Stark shift of 2-cyanotoluene at 15 kV/cm

Treat 2-cyanotoluene (SMILES Cc1ccccc1C#N) as a rigid rotor with principal axes a, b and c, ignoring nuclear spin. Its calculated dipole (B3LYP/def2-SVPD) is 4.26 D along the a axis and 1.1 D along the b axis. With no angular momentum about the field, a state is a function of the field's direction n = (x, y, z) in the frame (a, b, c). In GHz, with its rounded rotational constants, a coupling of 0.5034 per D·kV/cm and L = −i n×∇ on the unit sphere,

H = 2.86 L_x² + 1.49 L_y² + 0.987 L_z² − 32.2x − 8.3y.

Bound its lowest eigenvalue E, and how well 15 kV/cm orients the dipole. All claims are about this model, not about experiment.

Bounds, including derived ones and any figure marked "at least", are rounded outwards (lower ones down, upper ones up), and the field term's minimum is rounded down. Gaps and percentages come from the printed bounds.

The field term alone gives E ≥ −33.2526. To use the kinetic energy, take Barta's bound E ≥ min Hψ/ψ with ψ = exp(k·n). The linear part of this local energy is (2.477k_x − 32.2)x + (3.847k_y − 8.3)y, when k_z = 0, and the rest is −2.86(n×k)_x² − 1.49(n×k)_y² − 0.987(n×k)_z². Cancelling the linear part, with k ≈ (13, 2.16, 0), proves E ≥ −266, worse than before. The better choice k = (3, 0.7, 0) has

Hψ/ψ ≈ −24.769x − 5.6071y − 0.4836x² + 4.1454xy − 8.883y² − 14.8114z².

Add 14.812(x² + y² + z² − 1), which is zero, and complete the squares:

14.33(x + 0.1447y − 0.8643)² + 5.629(y − 0.1798)² + 0.0006z² − 25.6983.

Done in exact fractions, this gives E ≥ −25.699.

From above, k = (3.5, 0.8, 0) has |⟨n⟩| = coth 2|k| − 1/(2|k|) = 0.8607357, with |k| = 3.590265, and energy (0.8607357/3.590265)(1.2385·3.5² + 1.9235·0.8² − 32.2·3.5 − 8.3·0.8). Hence E ≤ −24.678.

For a convergent ladder, keep the spherical harmonics up to J, and within the rest replace the field term by its minimum, about −33.2526. That lowers H and leaves only shell J + 1 coupled; higher shells lie above 0.987(J + 2)(J + 3) − 33.2526. At J = 0 the coupled levels solve E = −32.2²/[3(−30.78 − E)] − 8.3²/[3(−29.41 − E)], the rest of shell 1 lies at −28.90, and the bound is the least of all these.

J | lower | Ritz (upper) | gap/|E| | time
0 | −40 | 0 | 162% | 6 ms
1 | −37 | −17 | 81% | 5 ms
2 | −30.4 | −23.0 | 30% | 5 ms
3 | −25.7 | −24.4 | 5.3% | 7 ms
4 | −24.767 | −24.680 | 0.35% | 8 ms
5 | −24.7185 | −24.7138 | 0.019% | 8 ms
6 | −24.71643 | −24.71623 | 0.00081% | 10 ms
7 | −24.716355 | −24.716349 | 2.4×10⁻⁵% | 10 ms
8 | −24.716353 | −24.716352 | 4.0×10⁻⁶% | 20 ms

So the exponentials miss E by 4.0% from below and 0.16% from above, and the ladder passes them at J = 4 and J = 4. Second-order perturbation theory, −(32.2²/2.477 + 8.3²/3.847)/3 = −145, is too low by at least 120. Harmonic libration about the field, with quanta 8.102 and 10.24, gives half their sum less 33.2526, or −24.08, too high by at least 0.63. Taken alone, the dipole along a gives [−23.921, −23.920] and the dipole along b gives [−3.7030, −3.7029]; their sum is too low by at least 2.9.

E is concave in the field, and its slope against the relative field is −√(32.2² + 8.3²)⟨cos⟩, for the angle between dipole and field. At 14.85 and 15.15 kV/cm it is at least −24.4299 and −25.00304, against at most −24.71635 midway. So (−24.4299 + 24.71635)/0.01 ≤ √(32.2² + 8.3²)⟨cos⟩ ≤ (−24.71635 + 25.00304)/0.01, and for 2-cyanotoluene ⟨cos⟩ lies in [0.86143, 0.86217]. The last Ritz state has ⟨n⟩ = (0.841, 0.19, 0), uncertified, for a dipole along (0.968, 0.25, 0). The next eigenvalue of this H, 2.477 above E without a field, lies in [−15.04140, −15.04139] by the last row's matrices, which is 9.67495 to 9.67497 above it.

Gaps and ratios use the printed bounds unless stated. Intermediate decimals and uncertified values are each rounded from full precision. The comparisons with E use the table's best bounds, which are tighter than the worked exponentials'.